Bound states of a network with nine attractive vertices and two leads

The wires are AB, AC, AI, BD, CF, CK, DE, FG, GH, HI, HJ, HK, JL of length 1. Half-infinite leads start at J and K. A continuous ψ has the energy ∫ψ′² + Σαψ(vertex)², with α = −3/2 at A, G and I; α = −1 at B, C and K; α = −1/2 at D, E and F; α = 0 at H, J and L. Count the levels λ = −κ² below the continuum, and bound them.

Bounds on λ and κ are rounded outwards (lower ones down, upper ones up), and for the supersolution κ coth κℓ is rounded down and κ/sinh κℓ up. Percentages and factors come from the printed bounds, and are rounded up.

For given vertex values, named after the vertices, the least energy is approached with ψ linear on the wires and nearly constant on the leads:

3A²/2 + B² + 2C² + 3D²/2 + E²/2 + 3F²/2 + G²/2 + 4H² + I²/2 + 2J² + K² + L² − 2AB − 2AC − 2AI − 2BD − 2CF − 2CK − 2DE − 2FG − 2GH − 2HI − 2HJ − 2HK − 2JL
= (1/2)(E − 2D)² − (1/2)(D + 2B)² + 3(B − A/3)² + (L − J)² + (J − H)² + (7/6)(A − 6C/7 − 6I/7)² + (3/2)(F − 2C/3 − 2G/3)² − (1/6)(G + 4C + 6H)² − (5/14)(I + 12C/5 + 14H/5)² + (26/5)(C + 16H/13 − 5K/26)² + (51/13)(H + K/17)² + (27/34)K².

With three negative squares, there are exactly three negative levels.

Cutting every wire at its midpoint lowers all levels, and forcing ψ = 0 at a vertex's neighbours raises the lowest. Either way, each attractive vertex is left at the centre of a star, whose κ solves one equation.

vertex | cut star | pinned star
A | κ[3 tanh(κ/2)] = 3/2, κ ≤ 1.044 | unbound: Σ1/ℓ = 3 ≥ 3/2
B | κ[2 tanh(κ/2)] = 1, κ ≤ 1.044 | unbound: Σ1/ℓ = 2 ≥ 1
C | κ[3 tanh(κ/2)] = 1, κ ≤ 0.84 | unbound: Σ1/ℓ = 3 ≥ 1
D, F | κ[2 tanh(κ/2)] = 1/2, κ ≤ 0.723 | unbound: Σ1/ℓ = 2 ≥ 1/2
E | κ[tanh(κ/2)] = 1/2, κ ≤ 1.044 | unbound: Σ1/ℓ = 1 ≥ 1/2
G, I | κ[2 tanh(κ/2)] = 3/2, κ ≤ 1.307 | unbound: Σ1/ℓ = 2 ≥ 3/2
K | κ[1 + 2 tanh(κ/2)] = 1, κ ≤ 0.624 | unbound: Σ1/ℓ = 2 ≥ 1

So λ₁ ≥ −1.71. No pinned star binds, though the network does.

For given vertex values, the least energy plus κ²∫ψ² is a quadratic form. Its matrix Q has the diagonal α + κ×(leads) + Σκ coth κℓ and the off-diagonals −κ/sinh κℓ. At κ = 0.95, (κ coth κℓ, κ/sinh κℓ) is (1.284, 0.865) for ℓ = 1. Rounded down and applied to (92, 90, 54, 71, 79, 54, 75, 38, 106, 12, 32, 9), Q gives

A: 2.352×92 − 0.865×(90 + 54 + 106) = 0.134
B: 1.568×90 − 0.865×(92 + 71) = 0.125
C: 2.852×54 − 0.865×(92 + 54 + 32) = 0.038
D: 2.068×71 − 0.865×(90 + 79) = 0.643
E: 0.784×79 − 0.865×71 = 0.521
F: 2.068×54 − 0.865×(54 + 75) = 0.087
G: 1.068×75 − 0.865×(54 + 38) = 0.52
H: 5.136×38 − 0.865×(75 + 106 + 12 + 32) = 0.543
I: 1.068×106 − 0.865×(92 + 38) = 0.758
J: 3.518×12 − 0.865×(38 + 9) = 1.561
K: 2.518×32 − 0.865×(54 + 38) = 0.996
L: 1.284×9 − 0.865×12 = 1.176

Such a positive vector with no negative row (a supersolution) makes Q positive semidefinite, so λ₁ ≥ −0.9025. In general Q has one negative pivot for each level below −κ². Take the pivots from A to L.

At κ = 0.946 they are 2.35, 1.24, 2.44, 1.44, 0.263, 1.75, 0.635, 3.95, 0.180, 3.06, 0.115, 0.536, and at 0.945 the negative one is L's −1.1, so −0.8950 ≤ λ₁ ≤ −0.8930.
At κ = 0.755 they are 2.05, 0.961, 1.97, 0.929, −0.210, 1.56, 0.333, 2.24, 0.660, 2.57, 0.168, 0.360, and at 0.754 the negative ones are E's −0.21 and L's −0.076, so −0.5701 ≤ λ₂ ≤ −0.5685.
At κ = 0.395 they are 1.65, 0.529, 0.958, −1.36, 1.25, 0.987, −0.359, 6.85, 0.0013, 2.30, 1.35, 0.638, and at 0.394 the negative ones are D's −1.4, G's −0.36 and I's −0.0011, so −0.15603 ≤ λ₃ ≤ −0.15523.

Against those upper bounds, κ² of the deepest cut stars overstates the binding energies by at most 92%, a factor of 3.1 and a factor of 7.1, and the supersolution, with κ set just above the numerical ground state's, overstates the first by at most 1.1%.

With R the inverse of the zero-energy form's matrix, changing one α by −1/Rᵥᵥ makes that form singular, and a level passes through zero.

vertex | α | Rᵥᵥ | the count becomes
A | −3/2 | −2/3 | 2 for α ≥ 0
B | −1 | 7/27 | 4 for α < −34/7 ≈ −4.86
C | −1 | 2/3 | 4 for α < −5/2
D | −1/2 | −26/27 | 2 for α ≥ 7/13 ≈ 0.538
E | −1/2 | −50/27 | 2 for α ≥ 1/25 ≈ 0.0400
F | −1/2 | −14/27 | 2 for α ≥ 10/7 ≈ 1.43
G | −3/2 | −2 | 2 for α ≥ −1
H | 0 | 7/27 | 4 for α < −27/7 ≈ −3.86
I | −3/2 | −38/27 | 2 for α ≥ −15/19 ≈ −0.789
J | 0 | 34/27 | 4 for α < −27/34 ≈ −0.794
K | −1 | 34/27 | 4 for α < −61/34 ≈ −1.79
L | 0 | 61/27 | 4 for α < −27/61 ≈ −0.443